Anharmonic zero-point energy of BrCP

In dimensionless normal coordinates q ∈ ℝ⁴, without rotational and Coriolis terms, model BrCP by H = Σωᵢ(pᵢ² + qᵢ²)/2 + V₃ + V₄ + 0.15Σqᵢ⁶, with pᵢ = −i∂ᵢ. In cm⁻¹, ω₁ = 1479 (C–P stretch), ω₂ = 448 (C–Br stretch), ω₃ = 292 (bend) and ω₄ = 292 (bend), and

V₃ = −42q₁³ − 76q₁²q₂ + 23q₁q₂² + 63(q₁q₃² + q₁q₄²) − 14q₂³ + 34(q₂q₃² + q₂q₄²),
V₄ = 3.4q₁⁴ + 4.5q₁²q₂² − 18(q₁²q₃² + q₁²q₄²) + 0.61q₂⁴ − 3.4(q₂²q₃² + q₂²q₄²) + 2.7(q₃⁴ + q₄⁴) + 5.4q₃²q₄².

These are the leading terms, rounded, of a fit to B3LYP/def2-TZVPP gradients, and the sextic wall is added by hand. Bound the lowest eigenvalue E. All claims are about this model, not about experiment.

Bounds, including any figure marked "at least", are rounded outwards (lower ones down, upper ones up), and the threshold for t is rounded up. Widths and percentages come from the printed numbers.

The wall is needed. Without it, the potential along q = t(−1, 0, 1, 0) is 885.5t² − 21t³ − 11.9t⁴, negative beyond t = 7.79, so a wave packet moved out there has arbitrarily low energy.

The harmonic ground state has energy 1255.5, plus ¾(3.4 + 0.61 + 5.4) + ¼(4.5 − 36 − 6.8 + 5.4) = −1.1675 from V₄ and 1.125 from the wall. So E ≤ 1255.4575. At second order, V₃'s mean slopes lower this by 11.5²/2958 + 25²/896 = 0.7423, and its three-quantum states by 2.4092 (0.4810 from q₁q₃²). The result, 1252.3060, is no bound.

For polynomials Wᵢ(q), ‖(∂ᵢ + Wᵢ)ψ‖² ≥ 0 says that pᵢ² ≥ ∂ᵢWᵢ − Wᵢ². So E ≥ L if the potential plus Σωᵢ(∂ᵢWᵢ − Wᵢ²)/2 − L is a sum of squares. A semidefinite program finds W and Gram matrices of sizes 16, 8, 8 and 3, which are then made exact and checked. The slack is the distance from L to the best upper bound, 1252.230, relative to the 3.23 by which the harmonic state lies above that.

terms in Wᵢ | coefficients | L | slack | time
linear | 8 | 685.1 | 17600% | 200 ms
linear, and qᵢ², qᵢ³ | 14 | 1125.6 | 3920% | 100 ms
any quadratic (without qᵢ³) | 22 | 1053.7 | 6150% | 200 ms
cubic in qᵢ and one other mode | 42 | 1251.50 | 23% | 200 ms
any cubic | 48 | 1251.56 | 21% | 200 ms

Ritz's method gives E ≤ 1254.71 with up to 2 quanta (15 states), 1252.243 with up to 4 quanta (70 states), 1252.232 with up to 6 quanta (210 states) and 1252.230 with up to 14 quanta (3060 states).

The last certificate's largest terms are

W₁ ≈ 0.9975q₁ − 0.0482q₁q₂ + 0.0303q₃² + 0.0303q₄² − 0.0282q₁²
W₂ ≈ 1.0033q₂ − 0.0704 + 0.0353q₃² + 0.0353q₄² − 0.0308q₂²
W₃ ≈ 0.995q₃ + 0.0649q₁q₃ + 0.0613q₂q₃ − 0.0221q₁²q₃ + 0.0072q₃³
W₄ ≈ 0.995q₄ + 0.0649q₁q₄ + 0.0613q₂q₄ − 0.0221q₁²q₄ + 0.0072q₄³

To first order, 63q₁q₃² calls for 2·63/2063 = 0.061 as the coefficient of q₁q₃ in W₃; the optimum has 0.065. The dual program is a relaxation: it minimizes the energy over moments of q that obey just these inequalities. The next table gives the fall in L when one Wᵢ alone is kept linear, and uncertified moments for linear W / cubic W / the best Ritz state.

mode | loss | ⟨q⟩ | ⟨q²⟩ | ⟨q⁴⟩
1 (1479) | 260 | −0.135 / −0.009 / −0.008 | 0.997 / 0.506 / 0.505 | 30.88 / 0.78 / 0.77
2 (448) | 13 | 0.023 / 0.056 / 0.056 | 0.639 / 0.509 / 0.507 | 12.18 / 0.77 / 0.77
3 (292) | 0.78 | 0 | 1.099 / 0.503 / 0.501 | 35.46 / 0.78 / 0.75
4 (292) | 0.78 | 0 | 1.099 / 0.503 / 0.501 | 35.46 / 0.78 / 0.75

Of the first row's slack, the second row (one-mode terms) removes 78%, and the fourth (those and pairs of modes) 99.87%. For this model of BrCP, 1251.56 ≤ E ≤ 1252.230, a width of 0.054% of E. The harmonic value 1255.5 is too high by at least 3.2, and the second-order one is too high by at least 0.076. With the wall raised from 0.15, the same methods give [1253.0, 1254.5] (width 1.5) at 0.45 and [1257.7, 1261.8] (width 4.1) at 1.5.

Gaps and ratios use the printed bounds unless stated. Intermediate decimals and uncertified values are each rounded from full precision. The final lower bound is the row 'any cubic', and needs its whole certificate, not just the terms printed.